Intermediate Hamiltonians for a spiked oscillator

In the continuum in three dimensions, H = −∇² + V(r) (ħ = 1, mass ½), with V(r) = r² + 1/r^(5/2). Bound the lowest level E with ℓ = 2 and with ℓ = 3, by splitting off a solvable harmonic Hamiltonian H₀ and projecting the rest on N functions. Errors, in brackets, are relative to the kinetic energy.

Bounds are rounded outwards (lower ones down, upper ones up). Errors come from the printed numbers.

Write H = H₀ + W with W > 0. By Cauchy–Schwarz, W ≥ Σ|i⟩(B⁻¹)ᵢⱼ⟨j| for any N functions, where Bᵢⱼ = ⟨i|1/W|j⟩. Bazley takes H₀'s lowest eigenstates, so the levels are bounded below by those of an N×N matrix, but capped at the first level of H₀ that is left out. Ritz's upper bound uses ⟨i|W|j⟩ in place of B⁻¹. Integrals and eigenvalues are enclosed in interval arithmetic, and errors are measured from the middle of a validated node count's interval. The tables give that matrix's lowest eigenvalue, the cap, and the resulting bounds.

For ℓ = 2, 7.322518 < E < 7.322519, with a kinetic energy near 3.32, and the next level is between 11.34808 and 11.34809, with a kinetic energy near 5.31. The base potential r² leaves W = 1/r^(5/2). H₀'s levels begin 7, 11 and 15, and its first two reduced radial functions are r³e^(−r²/2) and (1 − 2r²/7)r³e^(−r²/2). In the first, ⟨1/W⟩ ≈ 4.99081, whose inverse 0.200368 replaces ⟨W⟩ ≈ 0.340922. For N = 2, with normalized functions, B ≈ [[4.990808, −3.334624], [−3.334624, 9.001279]] and B⁻¹ ≈ [[0.266279, 0.0986460], [0.0986460, 0.147640]].
N | matrix's lowest | cap | lower | Ritz | lower, next level
1 | 7.200 | 11 | 7.20 (3.7%) | 7.341 (0.56%) | 11.00 (6.6%)
2 | 7.2638 | 15 | 7.263 (1.8%) | 7.3281 (0.17%) | 11.15 (3.7%)
3 | 7.2894 | 19 | 7.289 (1.0%) | 7.3252 (0.081%) | 11.23 (2.2%)
4 | 7.3019 | 23 | 7.301 (0.65%) | 7.3241 (0.048%) | 11.273 (1.4%)
6 | 7.312698 | 31 | 7.3126 (0.30%) | 7.32318 (0.020%) | 11.312 (0.68%)

Lowering the base to r² − 6 makes W more nearly constant, but lowers the caps. In its lowest state, ⟨1/W⟩ ≈ 0.158167624, whose inverse 6.322406 replaces ⟨W⟩ ≈ 6.34092. For N = 2, with normalized functions, B ≈ [[0.1581676, −0.005164049], [−0.005164049, 0.1580498]] and B⁻¹ ≈ [[6.32916, 0.206796], [0.206796, 6.33388]].
N | matrix's lowest | cap | lower | Ritz | lower, next level
1 | 7.322406 | 5 | 5.00 (70%) | 7.341 (0.56%) | 5.00 (120%)
2 | 7.31851 | 9 | 7.3185 (0.12%) | 7.3281 (0.17%) | 9.00 (44%)
3 | 7.31912 | 13 | 7.3191 (0.10%) | 7.3252 (0.081%) | 11.338 (0.19%)
4 | 7.31986 | 17 | 7.3198 (0.082%) | 7.3241 (0.048%) | 11.3392 (0.17%)
6 | 7.32086 | 25 | 7.3208 (0.052%) | 7.32318 (0.020%) | 11.3422 (0.11%)
The cap sets the lower bound on E at N = 1.
The lowered base gives the better lower bound on E at N = 2, 3, 4 and 6.

For ℓ = 3, 9.2136132 < E < 9.2136133, with a kinetic energy near 4.37, and the next level is between 13.22759 and 13.22760, with a kinetic energy near 6.36. With the base r², H₀'s levels begin 9, 13 and 17, and its first two reduced radial functions are r⁴e^(−r²/2) and (1 − 2r²/9)r⁴e^(−r²/2). In the first, ⟨1/W⟩ ≈ 6.77324, whose inverse 0.147640 replaces ⟨W⟩ ≈ 0.219164. For N = 2, with normalized functions, B ≈ [[6.773239, −3.991170], [−3.991170, 11.00651]] and B⁻¹ ≈ [[0.187759, 0.0680851], [0.0680851, 0.115544]].
N | matrix's lowest | cap | lower | Ritz | lower, next level
1 | 9.1476 | 13 | 9.147 (1.5%) | 9.2192 (0.13%) | 13.00 (3.6%)
2 | 9.1866 | 17 | 9.186 (0.63%) | 9.2151 (0.034%) | 13.11 (1.8%)
3 | 9.2003 | 21 | 9.200 (0.31%) | 9.21418 (0.013%) | 13.170 (0.91%)
4 | 9.20620 | 25 | 9.2062 (0.17%) | 9.21390 (0.0066%) | 13.194 (0.53%)
6 | 9.21071 | 33 | 9.2107 (0.067%) | 9.213711 (0.0022%) | 13.214 (0.21%)

Lowering the base to r² − 6 makes W more nearly constant, but lowers the caps. In its lowest state, ⟨1/W⟩ ≈ 0.16092792, whose inverse 6.213962 replaces ⟨W⟩ ≈ 6.21916. For N = 2, with normalized functions, B ≈ [[0.1609279, −0.003197481], [−0.003197481, 0.1607476]] and B⁻¹ ≈ [[6.21642, 0.123653], [0.123653, 6.22339]].
N | matrix's lowest | cap | lower | Ritz | lower, next level
1 | 9.213962 | 7 | 7.00 (51%) | 9.2192 (0.13%) | 7.00 (98%)
2 | 9.21261 | 11 | 9.2126 (0.023%) | 9.2151 (0.034%) | 11.00 (35%)
3 | 9.212820 | 15 | 9.21282 (0.018%) | 9.21418 (0.013%) | 13.2248 (0.044%)
4 | 9.213045 | 19 | 9.21304 (0.013%) | 9.21390 (0.0066%) | 13.2253 (0.036%)
6 | 9.2133097 | 27 | 9.21330 (0.0072%) | 9.213711 (0.0022%) | 13.2262 (0.022%)
The cap sets the lower bound on E at N = 1.
The lowered base gives the better lower bound on E at N = 2, 3, 4 and 6.